The mixture A₅B₄C in a two-dimensional trap, with Coulomb forces

Five bosons A of mass 1, four bosons B of mass 2 and one particle C of mass 2 move in ℝ², each with p²/2m + ½mx² (ħ = ω = 1). A pair at distance r has V = 0.4/r for AA, V = 0.4/r for AB, V = 0.6/r for AC, V = 0.4/r for BB and V = 0.6/r for BC. E is the ground-state energy.

Bounds, including those on the pairs' levels, are rounded outwards (lower ones down, upper ones up). The gap and its percentage come from the printed numbers.

The total mass is 5 + 8 + 2 = 15. Post's identity makes H − 1 a sum of pair terms ½wp² + ½kr² + V, with k = mm′/15 and w = (m + m′)²/(15mm′). Bazley's projection certifies their levels.
pair | number | k | w | √(wk) | first order | level ≥
AA | 10 | 1/15 | 4/15 | 0.1333 | 0.1333 + 0.5013 | 0.4423
AB | 20 | 2/15 | 3/10 | 0.2000 | 0.2000 + 0.5789 | 0.5828
AC | 5 | 2/15 | 3/10 | 0.2000 | 0.2000 + 0.8683 | 0.7140
BB | 6 | 4/15 | 4/15 | 0.2667 | 0.2667 + 0.7090 | 0.7459
BC | 4 | 4/15 | 4/15 | 0.2667 | 0.2667 + 1.0635 | 0.9115
So E ≥ 1 + 10 × 0.4423 + 20 × 0.5828 + 5 × 0.7140 + 6 × 0.7459 + 4 × 0.9115 = 28.7704.

The internal kinetic energy of A₅ and B₄ can be reshared, since any normalized mix of pᵢ − P/N, pⱼ − P′/N′ and two species' relative momentum is conjugate to r, with P and P′ their total momenta. A share s from N bosons of total mass M gives like pairs w = 4s/M, and n unlike pairs √w = Σ√(s(N − 1)²/Mn) + √((M + M′)²/15MM′n). A gives 0.34 (was 1/3) to AA, 0.52 (was 8/15) to AB and 0.14 (was 2/15) to AC; B gives 0.33 (was 1/3) to AB, 0.53 (was 8/15) to BB and 0.14 (was 2/15) to BC (0.77 s to optimize).
pair | w, rounded down | √(wk) | first order | level ≥
AA | 0.34 × 4/5 ≥ 0.27200 | 0.1347 | 0.1347 + 0.4988 | 0.4434
AB | [√(0.52 × 4/25) + √(0.33 × 9/160) + √(169/12000)]² ≥ 0.29524 | 0.1984 | 0.1984 + 0.5812 | 0.5816
AC | [√(0.14 × 16/25) + √(49/750)]² ≥ 0.30795 | 0.2026 | 0.2026 + 0.8627 | 0.7161
BB | 0.53 × 1/2 ≥ 0.26500 | 0.2658 | 0.2658 + 0.7101 | 0.7452
BC | [√(0.14 × 9/32) + √(5/48)]² ≥ 0.27162 | 0.2691 | 0.2691 + 1.0586 | 0.9135
Now E ≥ 1 + 10 × 0.4434 + 20 × 0.5816 + 5 × 0.7161 + 6 × 0.7452 + 4 × 0.9135 = 28.7717.

From above take exp(−½Σar²), with a = 0.02 for AA, 0.063 for AB, 0.037 for AC, 0.12 for BB and 0.092 for BC. A pair has ⟨r²⟩ = R and ⟨1/r⟩ = √(π/R), where R is its resistance in a network of conductances a. Modes within A have stiffness 5 × 0.02 + 4 × 0.063 + 1 × 0.037 = 0.389 and within B have stiffness 5 × 0.063 + 4 × 0.12 + 1 × 0.092 = 0.887. Energies are rounded up.
pair | R | (1/2)a(1/m + 1/m′) | (1/2)kR | ⟨V⟩ | all such pairs
AA | 2/0.389 ≈ 5.141 | 0.0200 | 0.1714 | 0.3127 | 5.0410
AB | (4/5)/0.389 + (3/4)/0.887 + 1/1.383 ≈ 3.625 | 0.0473 | 0.2417 | 0.3724 | 13.2280
AC | (4/5)/0.389 + 1/0.469816 ≈ 4.18505 | 0.0278 | 0.2791 | 0.5199 | 4.1340
BB | 2/0.887 ≈ 2.255 | 0.0600 | 0.3007 | 0.4722 | 4.9974
BC | (3/4)/0.887 + 1/0.5293 ≈ 2.735 | 0.0460 | 0.3647 | 0.6431 | 4.2152
With the centre of mass, E ≤ 32.6156.

So 28.7717 ≤ E ≤ 32.6156. The gap 3.8439 is 21% of the trial state's Σ|⟨V⟩| = 18.6, and resharing gained little. Gaussians of the unrounded widths overshoot the reshared levels by totals of 0.6715 for AA, 1.4644 for AB, 0.5985 for AC, 0.5188 for BB and 0.5758 for BC, leaving 0.0149 for the trial state's extra kinetic energy and rounding.

Scaling every V gives:
V for AB | A's share to AB | Post | reshared | upper
0.08/r | 0.55 | 15.142 | 15.143 | 15.470
1.6/r | 0.54 | 59.717 | 59.717 | 76.538